Weighted clusters for the SU(4) Heisenberg model on the Shastry–Sutherland lattice with centred triangles, J = (1, 1, 1, 1)

SU(4) spins, each with four colours, sit on the infinite Shastry–Sutherland lattice with centred triangles. Its 2D cell has eight sites (A1 to A4, B1 to B4), and A2(0,−1) is A2 shifted by (0,−1) cells. Each cell's 22 bonds form four symmetry classes:
class 1, J₁ = 1: A1–A2, A1–A2(0,−1), A1–A3, A1–A3(1,0), A2–A4, A2–A4(1,0), A3–A4, A3–A4(0,−1) (making a connected net)
class 2, J₂ = 1: A1–A4, A2–A3(1,1) (making dimers)
class 3, J₃ = 1: A1–B3, A2–B1, A3–B2, A4–B4 (spokes, making dimers)
class 4, J₄ = 1: A1–B1, A1–B2, A2–B3(0,1), A2–B4(1,0), A3–B3(−1,0), A3–B4(0,−1), A4–B1, A4–B2 (spokes, making squares)
H = Σ J Pᵢⱼ counts each bond once. Pᵢⱼ swaps two sites' colours. Bound the ground-state energy per site, e.

Bounds are rounded outwards (lower ones down, upper ones up), and a tiny safety margin can shift even round values. Gaps and percentages come from the printed numbers.

Let p₁, p₂, p₃, p₄ be the means of ⟨P⟩ over each class. Then e = p₁ + 0.25 p₂ + 0.5 p₃ + p₄. The contents of Young diagrams with at most four rows show p₂ + p₃ + 2p₄ ≥ −3 on a four-arm star (A1, A4, B1, B2, B3) and 4p₁ + p₃ + 2p₄ ≥ −3 on a seven-arm star (A1, A2, A3, B1, B2, B3, A2(0,−1), A3(1,0)). Multiplying by 0.25 and 0.25 and summing gives e ≥ −1.5000.

Any state bounds e from above. These repeat a unit along the given cell vectors, perhaps with commuting or disjoint gates on top, so that interval arithmetic can evaluate them on the infinite lattice.
optimized unit | repeated by | e ≤
eight unentangled spins | (1,0) (0,1) | 10⁻⁶
two 8-site clusters | (1,0) (0,2) | −0.7469
two 8-site clusters joined by six 2-site gates | (1,0) (0,2) | −0.7769

For Anderson's cluster bound, spread one cell's total couplings, 8 for p₁, 2 for p₂, 4 for p₃ and 8 for p₄, over the matching terms in a cluster, to make an operator W. Averaged over its symmetry copies, ⟨W⟩ = 8e in the ground state, so e ≥ λ/8 for its lowest eigenvalue λ. The weights can be tuned, and other terms added with weights that cancel over equivalent places, since neither changes that average. These are four of 28 clusters tried with tuned weights, each the best trade-off of bound and simplicity in its size range, except III, picked as a weaker contrast:
I, a class-2 bond with four of its ten neighbours: A1, A4, B1, B2, A2, A3
II, a triangle with five of its eleven neighbours: A1, A2, B1, A4, B2, A3, B3, A3(1,0)
III, a class-2 bond with four of its ten neighbours and two further sites: A1, A4, B1, B2, A2, A3, A2(−1,−1), A3(1,1)
IV, A1 with its eight neighbours and one further site: A1, B3, A4, A2(0,−1), A3(1,0), B4(1,−1), B1, B2, A2, A3

The table has certified lower bounds on e, with the number of free weights in brackets. The gap is from a row's best bound to the best trial state's energy, relative to 1.4644, that state's depth below the infinite-temperature energy 0.6875.
cluster | sites | bonds by class | equal weights | tuned weights | added pair terms | added three-site terms | gap | seconds
I | 6 | 4+1+2+4 | −1.7501 | none free | none free | none free | 66% | <0.1
II | 8 | 5+1+3+5 | −1.5716 | −1.2738 (10) | −1.2738 (13) | −1.2713 (32) | 34% | 0.9
III | 8 | 4+3+2+4 | −1.6741 | −1.6588 (1) | none free | none free | 60% | 0.2
IV | 10 | 6+2+3+8 | −1.6132 | −1.1798 (7) | −1.1796 (9) | not run | 27% | 5
On IV, tuned weights close 52% of the gap from −1.6132 and added pair terms 0.024%.

Number the sites of IV from 1 to 10. Each row's terms share its weight evenly.
for | terms | equal weight | mean in a ground state of that W | tuned weight
p₁ | 1–4, 1–5 | 8/3 | −0.097 | 4
p₁ | 1–9, 1–10 | 8/3 | −0.443 | 3.89
p₁ | 3–9, 3–10 | 8/3 | −0.541 | 0.11
p₂ | 1–3 | 1 | −0.770 | 1.99
p₂ | 4–5 | 1 | −1.000 | 0.01
p₃ | 1–2 | 4/3 | −0.263 | 3.51
p₃ | 7–9, 8–10 | 8/3 | −0.995 | 0.49
p₄ | 1–7, 1–8 | 2 | −0.360 | 6.63
p₄ | 2–4, 2–5 | 2 | −0.990 | 0.43
p₄ | 3–7, 3–8 | 2 | −0.456 | 0.46
p₄ | 4–6, 5–6 | 2 | −0.819 | 0.48
Equal weights let p₄ be −0.990 on 2–4 but −0.360 on the equivalent 1–7. Tuning gives these two terms the weights 0.22 and 3.3, and both means become −0.604 in a mixture of the tuned W's lowest states. For the Young diagrams [5,3,1,1], [4,3,2,1], [4,2,2,2], [3,3,2,2], [3,3,3,1], W's lowest levels are −9.4427, −9.4411, −9.4401, −9.4362, −9.4320, and no other sector goes below the least of them. With these rounded weights, interval Cholesky factorization proves W ≥ −9.4428, so e ≥ −1.1804. The table's −1.1798 comes from a separate certificate, with the weights tuned to seven decimals.

The best lower bound is the table's entry for IV with added pair terms, whose certificate isn't printed. So −1.1796 ≤ e ≤ −0.7769, which is 0.7769 to 1.1796 below the unentangled state's 0.
uncertified mean | optimum of cluster IV | best trial state | difference × coefficient in e
p₁ | −0.1715 | −0.0546 | 0.1169
p₂ | −0.2370 | −0.3443 | −0.0268
p₃ | −0.6973 | −0.3929 | 0.1522
p₄ | −0.6002 | −0.4398 | 0.1604
The last column adds up to 0.4027, which is cluster IV's gap.

Retuning cluster II, without added terms, at other values of J₄ gives these bounds, beside its uncertified means:
J₄ | e ≥ | p₁ | p₂ | p₃ | p₄
0.25 | −1.0026 | −0.50 | −0.56 | −0.73 | −0.002
0.5 | −1.0447 | −0.45 | −0.08 | −0.86 | −0.29
0.75 | −1.1442 | −0.34 | −0.05 | −0.86 | −0.49
1.25 | −1.4279 | −0.21 | −0.28 | −0.64 | −0.66
1.5 | −1.6044 | −0.11 | −0.49 | −0.48 | −0.75
2 | −2.0176 | 0.05 | −0.81 | −0.19 | −0.88
Used as a trial state at another J₄, the original ground state has energy e + (p₄)(J₄ − 1), which can't be below that row's bound. Since e ≤ −0.7769, J₄ = 0.25 gives p₄ ≤ (−1.0026 + 0.7769)/(−0.75) ≤ 0.301.